Counting the bound states of a well between two plateaus

(a) A particle on the line has H = −d²/dx² + V with V = −tanh⁴x + 4 tanh²x − (1/4) tanh x (ħ²/2m = 1). How many levels E₀ < E₁ < … lie below the continuum? Also enclose the highest of them.
(b) As in (a), with V = −tanh⁴x + 8 tanh²x − (1/4) tanh x.

Bounds are rounded outwards (lower ones down, upper ones up). Gaps and percentages come from the rounded numbers as printed.

(a) Put t = tanh x ∈ (−1, 1), so that t′ = 1 − t² and V = −t⁴ + 4t² − t/4, which tends to 13/4 on the left and 11/4 on the right. The continuum starts at 11/4, which is also the min–max value of any level that doesn't exist.

The Rosen–Morse potential V₀ = 28t²/9 − 2t/9 has levels eₙ = 28/9 − (4/3 − n)² − (1/81)/(4/3 − n)² while 4/3 − n > 1/3, and a continuum from 26/9. Since
  V − V₀ + 5/36 = −t⁴ + 8t²/9 − t/36 + 5/36 = (1 − t)[(t + 1)(t² + 1/9) + 1/36] ≥ 0
min–max gives E₁ ≥ 26/9 − 5/36 = 11/4. So there is at most one level.

Take ψ = φ = e^(x/6) (sech x)^(4/3), so that ψ′/φ = 1/6 − 4t/3. Averaging over the normalized φ², (n + 8/3)⟨tⁿ⁺¹⟩ = n⟨tⁿ⁻¹⟩ + (1/3)⟨tⁿ⟩, so ⟨t⟩ = 1/8, ⟨t²⟩ = 25/88 and ⟨t⁴⟩ = 463/2992. Then
  kinetic = ⟨16t²/9 − 4t/9 + 1/36⟩ = 50/99 − 1/18 + 1/36 = 21/44
  potential = ⟨−t⁴ + 4t² − t/4⟩ = −463/2992 + 25/22 − 1/32 = 517/544
and E₀ ≤ 21/44 + 517/544 = 8543/5984 < 1.428. That is below 11/4, so the count is exactly one.

For real W(x), integrating ‖ψ′ + Wψ‖² by parts gives H = A†A + U, with A = d/dx + W and U = V + W′ − W². As A†A ≥ 0, E₀ ≥ inf U, and a number lies under U if the difference can be written with no negative term. With W = bt³ + at, U = −b²t⁶ − (2ab + 3b + 1)t⁴ + (−a² − a + 3b + 4)t² − t/4 + a, and inf U is largest near a = 1.36 and b = −0.155. For W = 4t/3 − t³/6,
  W′ = t⁴/2 − 11t²/6 + 4/3 and W² = t⁶/36 − 4t⁴/9 + 16t²/9
  U = −t⁶/36 − t⁴/18 + 7t²/18 − t/4 + 4/3
  U − 51/40 = −t⁶/36 − t⁴/18 + 7t²/18 − t/4 + 7/120 = (15/56)(t − 7/15)² + t²(t + 1)(1 − t)(t²/36 + 1/12) + 19t²/504 ≥ 0
so E₀ ≥ 51/40 = 1.275.

So 1.275 ≤ E₀ ≤ 1.428, a gap of 12% of its binding energy (1.33). Numerically (uncertified) E₀ ≈ 1.4219. On the same scale the lower bound misses it by 11%, and the upper by 0.46%.

(b) Put t = tanh x ∈ (−1, 1), so that t′ = 1 − t² and V = −t⁴ + 8t² − t/4, which tends to 29/4 on the left and 27/4 on the right. The continuum starts at 27/4, which is also the min–max value of any level that doesn't exist.

The Rosen–Morse potential V₀ = 117t²/16 − 9t/40 has levels eₙ = 117/16 − (9/4 − n)² − (81/6400)/(9/4 − n)² while 9/4 − n > 3√5/20, and a continuum from 567/80. Since
  V − V₀ + 27/80 = −t⁴ + 11t²/16 − t/40 + 27/80 = (1 − t)[(t + 1)(t² + 5/16) + 1/40] ≥ 0
min–max gives E₂ ≥ 567/80 − 27/80 = 27/4. So there are at most two levels.

Take φ = sech x and the orthogonal χ = tφ. Matrix elements are taken as (g, Hh) = ∫(g′h′ + Vgh). Averaging over the normalized φ², (n + 2)⟨tⁿ⁺¹⟩ = n⟨tⁿ⁻¹⟩, so ⟨t⟩ = 0, ⟨t²⟩ = 1/3, ⟨t³⟩ = 0, ⟨t⁴⟩ = 1/5, ⟨t⁵⟩ = 0 and ⟨t⁶⟩ = 1/7. Then
  (φ, Hφ) = ⟨−t⁴ + 9t² − t/4⟩ = −1/5 + 3 = 14/5
  (φ, Hχ) = ⟨−t⁵ + 10t³ − t²/4 − t⟩ = −1/12
  (χ, Hχ) = ⟨−t⁶ + 12t⁴ − t³/4 − 4t² + 1⟩ = −1/7 + 12/5 − 4/3 + 1 = 202/105
  ‖χ‖² = ⟨t²⟩ = 1/3
The Ritz values solve (E − 14/5)(E − 202/35) = 1/48, so E₀ ≤ 30/7 − √((52/35)² + 1/48) < 2.794 and E₁ ≤ 30/7 + √((52/35)² + 1/48) < 5.779. That is below 27/4, so the count is exactly two.

The Rosen–Morse potential V₀ = 1785t²/256 − 7t/32 has levels eₙ = 1785/256 − (35/16 − n)² − (49/4096)/(35/16 − n)² while 35/16 − n > √7/8, and a continuum from 1729/256. Since
  V − V₀ + 1/40 = −t⁴ + 263t²/256 − t/32 + 1/40 = (5/512)(t − 8/5)² + t²(t + 1)(1 − t) + 9t²/512 ≥ 0
min–max gives E₁ ≥ 2005/361 − 1/40 = 79839/14440.

So 5.529 ≤ E₁ ≤ 5.779, a gap of 25% of its binding energy (1.01). Numerically (uncertified) E₁ ≈ 5.7439. On the same scale the lower bound misses it by 21%, and the upper by 3.5%.